Consistent marginals for the Kitaev chain in a field

Each cell n ∈ ℤ has two spins ½, with Pauli matrices (Xₙ, Yₙ, Zₙ) and (X′ₙ, Y′ₙ, Z′ₙ), and

H = Σₙ [−XₙX′ₙ − 0.5 (Y′ₙYₙ₊₁ + Zₙ + Z′ₙ)].

Bound the ground-state energy per cell, e, by requiring a cluster's density matrix to look translation invariant.

Gaps and percentages come from the printed, rounded numbers, unless stated otherwise.

On the consecutive sites 1, 1′, 2, 2′, 3 (written 1…3), sharing each term equally among its copies gives

K = −(1/2) (X₁X′₁ + X₂X′₂) − (1/4) (Y′₁Y₂ + Y′₂Y₃ + Z′₁ + Z′₂) − (1/6) (Z₁ + Z₂ + Z₃),

whose translates add up to H. The sectors of K begin at −1.54933 for even parity of the number of steps down from all spins up and −1.434 for odd. The lowest is a root of 108λ⁴ + 72λ³ − 192λ² − 68λ + 1. So e ≥ −1.5494 (bounds are verified and rounded outwards). Averaged over translations, the true state has the same reduced density matrix (marginal) on sites 1, 1′, 2 and on 2, 2′, 3, and minimizing ⟨K⟩ under that condition raises the bound to −1.4829. To see what matters, each row below requires one more operator to have the same mean on all its copies in the cluster. Each was picked for its gain and simplicity, from up to 13 tried at that step.

operator | copies' means in the previous optimal density matrix | e ≥ | part of the full gain so far | lost if only this row is dropped (from unrounded values)
Zₙ | 0.66, 0.65, 0.92 | −1.5249 | 37% | 89%
Y′ₙYₙ₊₁ | 0.27, 0.54 | −1.5065 | 65% | 0.3%
XₙX′ₙ | 0.687, 0.609 | −1.4940 | 83% | 26%
ZₙY′ₙYₙ₊₁ | 0.21, 0.40 | −1.4882 | 92% | 14%
ZₙZ′ₙ | 0.837, 0.901 | −1.4837 | 99% | 7%

The multipliers of these conditions add terms that cancel between translates. Rounded, they give the certificate

K′ = −0.1 X₁X′₁ − 0.9 X₂X′₂ − 0.26 Y′₁Y₂ − 0.24 Y′₂Y₃ + 0.18 Z₁ − 0.68 Z₂ − 0.25 Z′₁ − 0.25 Z′₂ − 0.14 Z₁Y′₁Y₂ + 0.14 Z₂Y′₂Y₃ − 0.14 Z₁Z′₁ + 0.14 Z₂Z′₂.

The sectors of K′ begin at −1.48383 for even parity and −1.48383 for odd. So e ≥ −1.4839. The last row's −1.4837 uses the multipliers before rounding, and the full −1.4829 uses all the conditions, in separate certificates.

Matrix-product states of bond dimension χ give e ≤ −1.4792 (χ = 2), −1.48053 (χ = 4) and −1.48054 (χ = 8 to 32). The best product state found has −1.25000, so the correlation energy is about 0.23054. The table's three lower bounds impose no condition, equal means for the terms of H, and equal marginals. The gap from the third to −1.48054 is given relative to the correlation energy.

best cluster tried of each length | states | no condition | terms of H | marginals | gap | time
1, 1′, 2 | 8 | −1.597 | −1.567 | −1.567 | 38% | 0.3 s
1…2′ | 16 | −1.539 | −1.5 | −1.5 | 8.4% | 0.01 s
1…3 | 32 | −1.5494 | −1.494 | −1.4829 | 1.0% | 0.02 s
1…3′ | 64 | −1.512 | −1.4888 | −1.4829 | 1.0% | 0.03 s
1…4 | 128 | −1.530 | −1.4871 | −1.48088 | 0.15% | 0.08 s
1…4′ | 256 | −1.502 | −1.4854 | −1.48088 | 0.15% | 0.6 s

Hence −1.48088 ≤ e ≤ −1.48054. The lower bound comes from the marginals on sites 1…4, by a separate certificate that is not printed. On sites 1…4′, operators outside H close 93% of the gap left at −1.4854.

uncertified mean | optimum on 5 spins | on 8 | trial state
XₙX′ₙ | 0.655 | 0.654 | 0.653
Y′ₙYₙ₊₁ | 0.278 | 0.268 | 0.265
Zₙ | 0.689 | 0.693 | 0.694
Z′ₙ | 0.688 | 0.693 | 0.694
ZₙY′ₙYₙ₊₁ | 0.237 | 0.237 | 0.238
ZₙZ′ₙ | 0.903 | 0.908 | 0.909

The optimum has entropy 0.65 bits on sites 1…3 but 0.73 on 1, 1′, 2, a drop that no translation-invariant state can have. On 1…4′ the drop is 0.32 bits.

With coefficient g on O = Zₙ + Z′ₙ, equal marginals within sites 1…4 and freshly optimized trial states with χ ≤ 16 give:

g | e ≥ | e ≤ | product state | gap | ⟨O⟩ at the optimum | in the trial state
−0.25 | −1.1881 | −1.1862 | −1.0625 | 1.5% | 0.898 | 0.909
−0.5 | −1.48088 | −1.48054 | −1.25000 | 0.15% | 1.387 | 1.389
−0.75 | −1.861160 | −1.861094 | −1.562500 | 0.022% | 1.629 | 1.629
−1 | −2.286063 | −2.286047 | −2.000000 | 0.0056% | 1.758 | 1.758
−1.5 | −3.199655 | −3.199653 | −3.000000 | 0.0010% | 1.877 | 1.877